Certifying the spin gap of an eight-site piece of the triangular lattice in the Hubbard model

The sites, with one orbital each, lie on a triangular grid:

   1   2   3
 4   5   6   7
       8

The 13 nearest-neighbour bonds are 1–2–3, 4–5–6–7, 1–4, 1–5, 2–5, 2–6, 3–6, 3–7, 5–8 and 6–8. The Hamiltonian is H = −t Σ hᵢⱼ + U Σ nᵢ↑nᵢ↓, where hᵢⱼ = Σσ (c†ᵢσ cⱼσ + h.c.) hops along a bond. Here t = 1 and U = 8, so energies are in units of t.

For nine electrons in this finite lattice model, E(S) is the lowest energy with total spin S. Which spin lies lowest, and by how much?

Bounds are rounded outwards (lower ones down, upper ones up). Gaps and ratios come from the rounded numbers.

The one-electron levels are −3.602, −1.732, −0.660, 0, 1, 1.262, 1.732 and 2, so nine free electrons leave an open shell, with one in the orbital at 1. That level is spanned by |1⟩ − |3⟩ − |4⟩ + |7⟩.

S | multiplets | free electrons | E(S) ≤ (numerical eigenvector)
1/2 | 2,352 | −10.99 | 2.932
3/2 | 1,344 | −9.73 | 3.115
5/2 | 216 | −7.33 | 3.672
7/2 | 8 | −3.60 | 4.399

The trial states suggest Δ = E(3/2) − E(1/2) ≈ 0.183, but a positive lower bound on Δ needs a lower bound on E(3/2) above 2.932. We minimize ⟨H⟩ over moments for which ⟨A†B⟩ is a positive semidefinite matrix, and verify the dual solution in interval arithmetic. The sector enters as ⟨A†Z⟩ = 0 for Z = Σnᵢ − 9 and the total Sᶻ − S and S⁺, which annihilate a multiplet's top state. Moments are averaged over the symmetry (1↔3, 4↔7, 5↔6). Rung 0 draws A and B from 1, cᵢσ, nᵢ, nᵢ↑nᵢ↓, cᵢ↑cᵢ↓ and the spins Sᵢ, and each later rung adds a family, all together with adjoints, spin-rotated images and i ↔ j.

rung | added | moments | seconds | E(1/2) ≥ | E(3/2) ≥ | Δ ≥ | Δ ≤
0 | – | 214 and 214 | 0.1 | −2.762 | −1.673 | −4.605 | 5.877
1 | nᵢ↓cᵢ↑ on the 8 sites | 304 and 304 | 0.2 | 1.036 | 1.488 | −1.444 | 2.079
2 | Sᶻᵢcⱼ↑ + S⁻ᵢcⱼ↓ on the 13 bonds | 923 and 923 | 1.5 | 2.237 | 2.516 | −0.416 | 0.878
3 | Sᶻᵢcₖ↑ + S⁻ᵢcₖ↓ on the 12 pairs i, k two bonds apart | 1956 and 1956 | 8.0 | 2.346 | 2.600 | −0.332 | 0.769
4 | Sᵢ×Sⱼ on the 13 bonds | 2046 and 2046 | 8.6 | 2.346 | 2.600 | −0.332 | 0.769
5 | nᵢcⱼ↑ on the 13 bonds | 3252 and 3252 | 31 | 2.420 | 2.713 | −0.219 | 0.695
6 | three-site density matrices, ρ ⪰ 0 on the 23 connected triples | 4437 and 4437 | 78 | 2.482 | 2.783 | −0.149 | 0.633

No rung proves Δ > 0: the last leaves 0.332 between the bounds on E(3/2), which is 1.8 times the expected gap. Here the sectors are small enough for verified Cholesky factorizations of H − E. With the numerical eigenvectors they give 2.9311 ≤ E(1/2) ≤ 2.9312 and 3.1142 ≤ E(3/2) ≤ 3.1143, so 0.1830 ≤ Δ ≤ 0.1832. They also give E(S) ≥ 3.6717 for every remaining spin, so the ground state is a doublet. The differences of each rung's two lower bounds, 0.452, 0.279, 0.254, 0.254, 0.293 and 0.301 from rung 1 on, are only estimates. At rung 4, a rotation-invariant mixture with only ⟨S²⟩ ≥ 15/4 has 933 moments and gives E(3/2) ≥ 2.382, a loss of 0.218. Keeping Sᶻ = 3/2 but dropping the condition on S⁺ gives 2.593, a loss of 0.007.

Some uncertified moments at rung 6, beside the symmetry-averaged trial states', are:

moment | S = 1/2, optimum | S = 1/2, trial | S = 3/2, optimum | S = 3/2, trial
⟨Sᶻ₁⟩ | 0.098 | 0.190 | 0.219 | 0.267
⟨Sᶻ₂⟩ | −0.017 | −0.075 | 0.090 | −0.075
⟨Sᶻ₄⟩ | 0.112 | 0.085 | 0.323 | 0.372
⟨Sᶻ₅⟩ | 0.014 | 0.080 | 0.053 | −0.032
⟨Sᶻ₈⟩ | 0.070 | −0.135 | 0.220 | 0.360
⟨h₁₂⟩ | 0.664 | 0.655 | 0.616 | 0.648
⟨h₁₄⟩ | 0.523 | 0.434 | 0.395 | 0.296
⟨h₁₅⟩ | 0.460 | 0.410 | 0.489 | 0.449
⟨h₂₅⟩ | 0.456 | 0.403 | 0.456 | 0.437
⟨h₄₅⟩ | 0.635 | 0.719 | 0.569 | 0.617
⟨h₅₆⟩ | 0.526 | 0.447 | 0.565 | 0.680
⟨h₅₈⟩ | 0.582 | 0.552 | 0.519 | 0.423
electrons per orbital at 0.000 | 1.407 | 1.395 | 1.152 | 1.143
electrons per orbital at 1.000 | 0.762 | 0.869 | 0.962 | 0.985
electrons per orbital at 1.262 | 0.733 | 0.674 | 0.841 | 0.993
electrons per orbital at 1.732 | 0.537 | 0.600 | 0.533 | 0.460
electrons per orbital at 2.000 | 0.442 | 0.469 | 0.498 | 0.502

For other values of U the first rungs give these lower bounds on Δ.

U | E(1/2) ≤ | E(3/2) ≤ | difference | rung 1 | rung 2 | rung 3 | rung 4
−8 | −37.311 | −31.124 | 6.187 | 5.258 | 5.434 | 5.539 | 5.539
−2 | −16.605 | −14.570 | 2.035 | 1.816 | 1.887 | 1.914 | 1.914
1 | −8.512 | −7.541 | 0.971 | 0.853 | 0.917 | 0.936 | 0.936
2 | −6.275 | −5.552 | 0.723 | 0.292 | 0.539 | 0.600 | 0.600
4 | −2.555 | −2.167 | 0.388 | −0.658 | −0.043 | 0.065 | 0.065
16 | 11.838 | 11.937 | 0.099 | −1.841 | −0.583 | −0.521 | −0.521